Order of two Bloch levels at k = (1, 0) in a centred rectangular lattice with plane group cm

A particle in the infinite continuum has H = −∇² + V, with

V = −0.6 C₁ − 0.8 C₂ − 0.4 C₃
C₁ = cos x cos y
C₂ = cos x sin y
C₃ = sin 2y

The coordinates are the phases bᵢ·r of the conventional cell's reciprocal basis, so ∇² = ∂x² + 2∂y², with energies in units of ħ²b₁²/2m. Reciprocal vectors G = (h, j) have integer entries with h + j even, and |G|² = h² + 2j².

At Bloch vector k = (1, 0), sector A is odd under (x, y) → (−x, y). Sector B is even under (−x, y). Bound their lowest levels, E_A and E_B, and Δ = E_B − E_A.

Bounds are rounded outwards (lower ones down, upper ones up). Percentages and bounds on Δ come from the printed numbers.

Term by term V ≥ −(0.6×1 + 0.8×1 + 0.4×1) = −1.8, and subdividing the cell proves V ≥ v = −1.4.

Sector A has symmetrized waves of kinetic energy 1, 6, 6, …, of which nine are needed.

function | kinetic energy t | mean square
f₁ = sin x | 1 | 1/2
f₂ = sin 2x sin y | 6 | 1/4
f₃ = sin 2x cos y | 6 | 1/4
f₄ = sin 3x | 9 | 1/2
f₅ = sin x sin 2y | 9 | 1/4
f₆ = sin x cos 2y | 9 | 1/4
f₇ = sin 3x sin 2y | 17 | 1/4
f₈ = sin 3x cos 2y | 17 | 1/4
f₉ = sin 2x cos 3y | 22 | 1/4

C₁f₁ = (1/2) f₃
C₂f₁ = (1/2) f₂
C₃f₁ = f₅
Vf₁ = −0.4 f₂ − 0.3 f₃ − 0.4 f₅
C₁f₂ = (1/4) f₅ + (1/4) f₇
C₂f₂ = (1/4) f₁ + (1/4) f₄ − (1/4) f₆ − (1/4) f₈
C₃f₂ = (1/2) f₃ − (1/2) f₉
Vf₂ = −0.2 f₁ − 0.2 f₃ − 0.2 f₄ − 0.15 f₅ + 0.2 f₆ − 0.15 f₇ + 0.2 f₈ + 0.2 f₉

So f₁ has energy θ = 1, and squared couplings (after normalization) w₂ = 0.4²/2 = 0.08, w₃ = 0.3²/2 = 0.045 and w₅ = 0.4²/2 = 0.08. Orthogonal to f₁ and f₂, H ≥ t + v ≥ 6 − 1.4 = 4.6. So E = 0.9575 is a lower bound if the Schur complement of H − E on f₁ and f₂ is nonnegative. Each other function lowers that by at most the product of its couplings over t + v − E, which leaves 1/2 × [[a, b], [b, c]], with
a = 0.0425 − 0.045/3.6425 − 0.08/6.6425 ≥ 0.0181
c = 2.52125 − 0.02/3.6425 − 0.07125/6.6425 − 0.03125/14.6425 − 0.02/19.6425 ≥ 2.50188
|b| = |−0.2 − 0.03/3.6425 − 0.03/6.6425| ≤ 0.21276
As a > 0 and ac ≥ b², E_A ≥ 0.9575. From above, f₁ + u f₂ has energy (1 − 0.4 u + 3 u²)/(1 + 0.5 u²), and u = 0.08 gives E_A ≤ 0.9841.

Sector B starts at t = 1, 2, 2, …, of which eight are needed.

function | t | mean square
g₁ = cos x | 1 | 1/2
g₂ = cos y | 2 | 1/2
g₃ = sin y | 2 | 1/2
g₄ = cos 2x cos y | 6 | 1/4
g₅ = cos 2x sin y | 6 | 1/4
g₆ = cos x cos 2y | 9 | 1/4
g₇ = cos x sin 2y | 9 | 1/4
g₈ = cos 3y | 18 | 1/2

C₁g₁ = (1/2) g₂ + (1/2) g₄
C₂g₁ = (1/2) g₃ + (1/2) g₅
C₃g₁ = g₇
Vg₁ = −0.3 g₂ − 0.4 g₃ − 0.3 g₄ − 0.4 g₅ − 0.4 g₇
C₁g₃ = (1/2) g₇
C₂g₃ = (1/2) g₁ − (1/2) g₆
C₃g₃ = (1/2) g₂ − (1/2) g₈
Vg₃ = −0.4 g₁ − 0.2 g₂ + 0.4 g₆ − 0.3 g₇ + 0.2 g₈

Here θ = 1, and w₂ = 0.3² = 0.09, w₃ = 0.4² = 0.16, w₄ = 0.3²/2 = 0.045, w₅ = 0.4²/2 = 0.08 and w₇ = 0.4²/2 = 0.08. Keeping g₁ and g₃, with E = 0.339 below 2 − 1.4:
a = 0.661 − 0.09/0.261 − 0.125/4.261 − 0.08/7.261 ≥ 0.2758
c = 1.661 − 0.04/0.261 − 0.125/7.261 − 0.04/16.261 ≥ 1.488
|b| = |−0.4 − 0.06/0.261 − 0.06/7.261| ≤ 0.6382
As a > 0 and ac ≥ b², E_B ≥ 0.339. From above, g₁ + u g₃ has energy (1 − 0.8 u + 2 u²)/(1 + u²), and u = 0.35 gives E_B ≤ 0.860.

So far −0.6451 ≤ Δ ≤ −0.0975, which already puts B lower. Now let P project on a sector's n functions of least kinetic energy, listed above or not. Ritz's upper bound ignores the rest. Schur's lower bound keeps the couplings to them, but lowers V to −1.4 among them. Aronszajn's lowers W = V + 1.4 ≥ 0 to WP(PWP)⁻¹PW, and also bounds the second level, which Temple's inequality needs.

sector | n | Ritz (upper) | Schur | Aronszajn | Temple | (upper − best lower)/splitting | time
A | 1 | 1.000 | 0.953 | 0.955 | 0.943 | 18% | 3 ms
A | 3 | 0.975 | 0.960 | 0.960 | 0.955 | 6.1% | 3 ms
A | 8 | 0.962837 | 0.962803 | 0.962803 | 0.962698 | 0.014% | 3 ms
A | 19 | 0.96280561 | 0.96280559 | 0.96280559 | 0.96280552 | 8.2×10⁻⁶% | 4 ms
B | 1 | 1.00 | 0.24 | 0.37 | no bound | 258% | 3 ms
B | 3 | 0.761 | 0.710 | 0.713 | 0.542 | 20% | 3 ms
B | 8 | 0.71935 | 0.71861 | 0.71862 | 0.71022 | 0.30% | 3 ms
B | 21 | 0.71866849 | 0.71866843 | 0.71866843 | 0.71866672 | 2.5×10⁻⁵% | 3 ms

Hence −0.24413718 ≤ Δ ≤ −0.24413710, and B is lower. Among all the levels at this k (uncertified), E_A is band 2 and E_B is band 1.

First-order perturbation theory gives Δ = 0, missing the splitting. Second order gives 1 − 0.125/5 − 0.08/8 ≈ 0.9650 for A, which is provably too high, by about 0.90% of |Δ|. For B it gives 1 − 0.25/1 − 0.125/5 − 0.08/8 ≈ 0.7150, which is provably too low, by about 1.5% of |Δ|.

Against E_B ≈ 0.7186684, at n = 8 the Ritz value, 0.7193487, is 0.0006803 too high and the Schur bound, 0.7186115, is 0.0000569 too low. The omitted part of the state has mean kinetic energy 18 and mean potential −0.1 (uncertified), where the bound assumes −1.4. Giving every omitted function the least of their kinetic energies, 17, makes the Schur bound 0.7185507, which multiplies its error by 2.1. Using the floor −1.8 instead makes the Schur bound 0.7185925, which multiplies its error by 1.3.